Casimir bounds for Ni₈Cu₂ as a 10-site fragment of the body-centred cubic lattice

Sites 1, 2, 3, 5, 6, 8, 9, 10 are Ni²⁺ (s = 1); sites 4, 7 are Cu²⁺ (s = 1/2). H = Σ J Sᵢ·Sⱼ over 15 bonds (model values, cm⁻¹):
J = 20 on 1–4, 2–7, 3–7, 4–8, 4–9, 7–10
J = 10 on 4–7
J = −4 on 1–2, 1–3, 2–6, 2–8, 3–9, 5–9, 8–10, 9–10
Bound E₀, the lowest of its 26,244 energies, by splitting H into solvable pieces.

Bounds are rounded outwards (lower ones down, upper ones up). Gaps, the slack and its shares come from the printed numbers.

If H is a sum of pieces, E₀ is at least the sum of their lowest eigenvalues. S(A) sums the spins on the sites A, so S(A)² = Σ s(s+1) + 2Σ Sᵢ·Sⱼ. Two such spins of sizes a and b, coupled to c (written a ⊗ b → c), have S(A)·S(B) = [c(c+1) − a(a+1) − b(b+1)]/2. Images are under the 4 symmetries generated by (1 3)(2 9)(4 7)(5 6)(8 10) and (1 8)(3 10).

Minimizing each bond, E₀ ≥ −8×4×1×1 − 6×20×(1/2)×(1 + 1) − 10×(1/2)×(1/2 + 1) = −159.5. That would need S₄·S(1,7,8,9) = −3×1 − 0.75 = −3.75, below its minimum −2.25.

A star is a site with some of its neighbours. A linear program shares the couplings among stars:
  5 S₄·S(1,7,8,9) ≥ −5×(1/2)×(7/2 + 1) = −11.25; likewise S₇·S(2,3,4,10)
  15 S₄·S(1,8,9) ≥ −15×(1/2)×(3 + 1) = −30; likewise S₇·S(2,3,10)
  −4 S₁·S₂ ≥ −4×1×1 = −4; likewise S₂·S₈, S₃·S₉ and S₉·S₁₀
  −4 S₁·S₃ ≥ −4×1×1 = −4; likewise S₈·S₁₀
  −4 S₂·S₆ ≥ −4×1×1 = −4; likewise S₅·S₉
Pairs in several pieces get their full J: 15 + 5 = 20 on 1–4, 2–7; 2×5 = 10 on 4–7 (and pairs equivalent by symmetry). So E₀ ≥ −2×11.25 − 2×30 − 4×4 − 2×4 − 2×4 = −114.5. Bicliques such as S(1,7)·S(2,3,4) gain nothing.

S(A)², S(B)² and S(A)·S(B) commute, so mixed pieces are solvable too, bonded or not:
  1.5 S(4,7)·S(1,2,3,8,9,10) + 5 S(4,7)² is least at 1 ⊗ 6 → 5: 1.5×(−7) + 5×2 = −0.5
  −1.5 S₁·S(2,3,7) + 0.3 S(2,3,7)² is least at 1 ⊗ 5/2 → 7/2: −1.5×2.5 + 0.3×8.75 = −1.125 [4 images]
  −1.5 S₂·S(1,4,8) + 0.3 S(1,4,8)² is least at 1 ⊗ 5/2 → 7/2: −1.5×2.5 + 0.3×8.75 = −1.125 [2 images]
  17.3 S₄·S(1,8,9) − 0.3 S(1,8,9)² is least at 1/2 ⊗ 3 → 5/2: 17.3×(−2) − 0.3×12 = −38.2 [2 images]
  −S₁·S₂ ≥ −1×1 = −1; likewise S₂·S₈, S₃·S₉ and S₉·S₁₀
  −S₁·S₃ ≥ −1×1 = −1; likewise S₈·S₁₀
  −4 S₂·S₆ ≥ −4×1×1 = −4; likewise S₅·S₉
Pairs in several pieces get their full J: −1 − 2×1.5 = −4 on 1–2, 1–3; 17.3 + 1.5 + 2×0.6 = 20 on 1–4, 2–7; 1.5 − 1.5 = 0 on 1–7, 2–4; 0.6 − 0.6 = 0 on 1–8, 1–9 (and pairs equivalent by symmetry). Subtract the squares' s(s+1) terms, 11.8×0.75 + 1.8×2 = 12.45. So E₀ ≥ −0.5 − 4×1.125 − 2×1.125 − 2×38.2 − 4×1 − 2×1 − 2×4 − 12.45 = −110.1.

Any state's mean energy bounds E₀ from above. A collinear state with 4, 7 down frustrates 4–7 and gives −6×10 − 8×4 + 2.5 = −89.5. In a coupled state Sᵢ acts as gᵢS(A) (projection theorem), with g = 1 at first. Joining A to B adds the energy K times the product S(A)·S(B), where K = Σ J gᵢgⱼ over the bonds between them:
  Align S(1,8,9) to 3: g = 1/3.
  Align S(2,3,10) to 3: g = 1/3.
  Align S(5,6) to 2: g = 1/2.
  S(1,8,9) with S₄, 3 ⊗ 1/2 → 5/2: product (8.75 − 12 − 0.75)/2 = −2, K = 3×20×(1/3) = 20, energy −40; g scales by (12 − 2)/8.75 = 8/7 and −1/7.
  S(2,3,10) with S₇, 3 ⊗ 1/2 → 5/2: product (8.75 − 12 − 0.75)/2 = −2, K = 3×20×(1/3) = 20, energy −40; g scales by (12 − 2)/8.75 = 8/7 and −1/7.
  S(1,4,8,9) with S(5,6), 5/2 ⊗ 2 → 9/2: product (24.75 − 8.75 − 6)/2 = 5, K = −4×(8/21)×(1/2) = −16/21, energy −80/21; g scales by (8.75 + 5)/24.75 = 5/9 and 4/9.
  S(1,4,5,6,8,9) with S(2,3,7,10), 9/2 ⊗ 5/2 → 7: product (56 − 24.75 − 8.75)/2 = 11.25, K = −6×4×(40/189)×(8/21) + 10×(−1/7)×(−5/63) − 4×(2/9)×(8/21) = −2858/1323, energy −7145/294.
So E₀ ≤ −2×40 − 80/21 − 7145/294 = −10595/98, with S = 7.

method | certified E₀ | relative gap to −108.304
15 bonds | ≥ −159.50 | 47%
+ 60 stars | ≥ −114.50 | 5.7%
+ 18 bicliques | ≥ −114.50 | 5.7%
17 pieces as above | ≥ −110.10 | 1.7%
best mixed pieces found (0.3 s) | ≥ −109.58 | 1.2%
SDP, ⟨O†O⟩ ≥ 0 for O linear in the spins (18 moments, <0.1 s) | ≥ −203.47 | 88%
SDP, O quadratic (305 moments, 0.2 s) | ≥ −108.366 | 0.057%
collinear | ≤ −89.50 | 17%
coupled | ≤ −108.11 | 0.18%
diagonalization (blocks ≤ 1030, 0.6 s) | −108.305 to −108.304 | 0

Uncertified ⟨Sᵢ·Sⱼ⟩, averaged over images, in the ground state (coupled state in brackets): 0.927 (0.907) on 1–2, 0.923 (0.907) on 1–3, −0.671 (−0.667) on 1–4, 0.965 (0.952) on 2–6, −0.653 (−0.667) on 2–7, 0.148 (0.128) on 4–7. The last split's slack, −108.304 + 110.1 = 1.796, divides among its pieces by how far their means in that state (from unrounded correlations) exceed their minima:
piece | mean | minimum | share with images
−1.5 S₁·S(2,3,7) + 0.3 S(2,3,7)² | −0.987 | −1.125 | 31%
−S₁·S₂ | −0.927 | −1 | 16%
−4 S₂·S₆ | −3.86 | −4 | 16%
−1.5 S₂·S(1,4,8) + 0.3 S(1,4,8)² | −1.00 | −1.125 | 14%
−S₁·S₃ | −0.923 | −1 | 9%
17.3 S₄·S(1,8,9) − 0.3 S(1,8,9)² | −38.131 | −38.2 | 8%
1.5 S(4,7)·S(1,2,3,8,9,10) + 5 S(4,7)² | −0.365 | −0.5 | 8%
Rounding makes the shares total 102%.

Diagonalization finds S = 7 for the ground state. It puts other total spins, led by 6, above −105.46, so at least 2.844 cm⁻¹ higher.